Delsarte–Yudin bounds for 18 particles on a circle with the soft-core repulsion 1/(1 + (r/1.5)⁶)

N = 18 classical particles lie on the unit circle in ℝ², and r is the chord between two. The energy E sums 1/(1 + (r/1.5)⁶) over all 153 pairs, and E₀ is its minimum. Particles may coincide.

Bounds, including those on the energy's second difference in N, are rounded outwards (lower ones down, upper ones up). Gaps and the slack on the trial come from the printed bounds.

Write 1/(1 + (r/1.5)⁶) as f(t), with t = x·y = 1 − r²/2. For a pair at the angle θ put P_k(t) = cos kθ. By the addition theorem, each structure factor S_k = 1 + (1/9) Σ_pairs P_k(t) is a sum of squares. For h = Σ c_k P_k,
E = 162 c₀ − 9 h(1) + Σ_pairs (f − h) + 9 Σ_(k≥1) c_k S_k,
so E₀ ≥ 162 c₀ − 9 h(1) if h ≤ f and c₁, c₂, … ≥ 0. Numerically f = 0.593 + 0.482 P₁ − 0.0104 P₂ − 0.0659 P₃ − 0.0105 P₄ + 0.00936 P₅ + 0.00434 P₆ + … The negative P₂ term rules out h = f.

Linear programs find h, and interval arithmetic proves h ≤ f. The dual optimum (uncertified) gives a particle w partners at each contact point t, and its first negative S_k shows the least degree worth trying next.
degree | t (w) with w ≥ 0.01 | f(t) | lower bound | next S_k ≤ −0.002 (k ≤ 30) | seconds
1 | −0.417 (12.7), 1 (4.3) | 0.334, 1 | 76.804 | S₂ = −3.0 | 0.03
2 | −0.5 (12), 1 (5) | 0.297, 1 | 77.043956 | – | 0.07

The best of 300 descents puts the particles on 3 sites, to within r = 0.02: 3 sites holding 6. Pairs of sites lie at t = −1/2 (×3). Its S_k start 0, 0, 18, 0, 0, 18. Its verified energy gives 77.043956 ≤ E₀ ≤ 77.043957. Random positions average 90.71, so the correlation energy (the amount that the upper bound saves) is 13.67. Relative to the correlation energy, the gap is 1.8% at degree 1 and under 0.0001% at 2.

A short certificate is exactly
h = 0.531133 + 0.45169 P₁ + 0.01717 P₂,
with h ≤ f proved on 17 subintervals. It has h(1) = 0.999993 against f(1) = 1, so E₀ ≥ 77.043609. Its slack on the trial is 0.000348. From unrounded values, the S_k supply under 0.1% of that. The table shares out the rest, assigning the trial's pairs to the nearest local minimum of f − h.
t | P₁, P₂ | f | h | pairs | share of slack
−0.5 | −0.5, −0.5 | 0.296703 | 0.296703 | 108 | 9.2%
1 | 1, 1 | 1.000000 | 0.999993 | 45 | 90.8%

The same h gives E₀ ≥ 0.2655665N² − 0.4999965N for every N.
N | lower | trial's sites × occupancy | upper
16 | 59.985 | 1×6 + 2×5 | 60.160
17 | 68.248 | 2×6 + 1×5 | 68.414
18 | 77.043609 | 3×6 | 77.043957
19 | 86.369 | 1×7 + 2×6 | 86.544
20 | 96.226 | 2×7 + 1×6 | 96.393
With the best bounds for 18, this puts E₀(19) − 2E₀(18) + E₀(17) between 0.52 and 0.88.

Must particles come close? If all pairs have r ≥ r₀, h ≤ f is only needed there, and degree 30 gives E ≥ 77.0560 for r₀ = 0.02. That exceeds the upper bound, so every ground state has a pair with r < 0.02.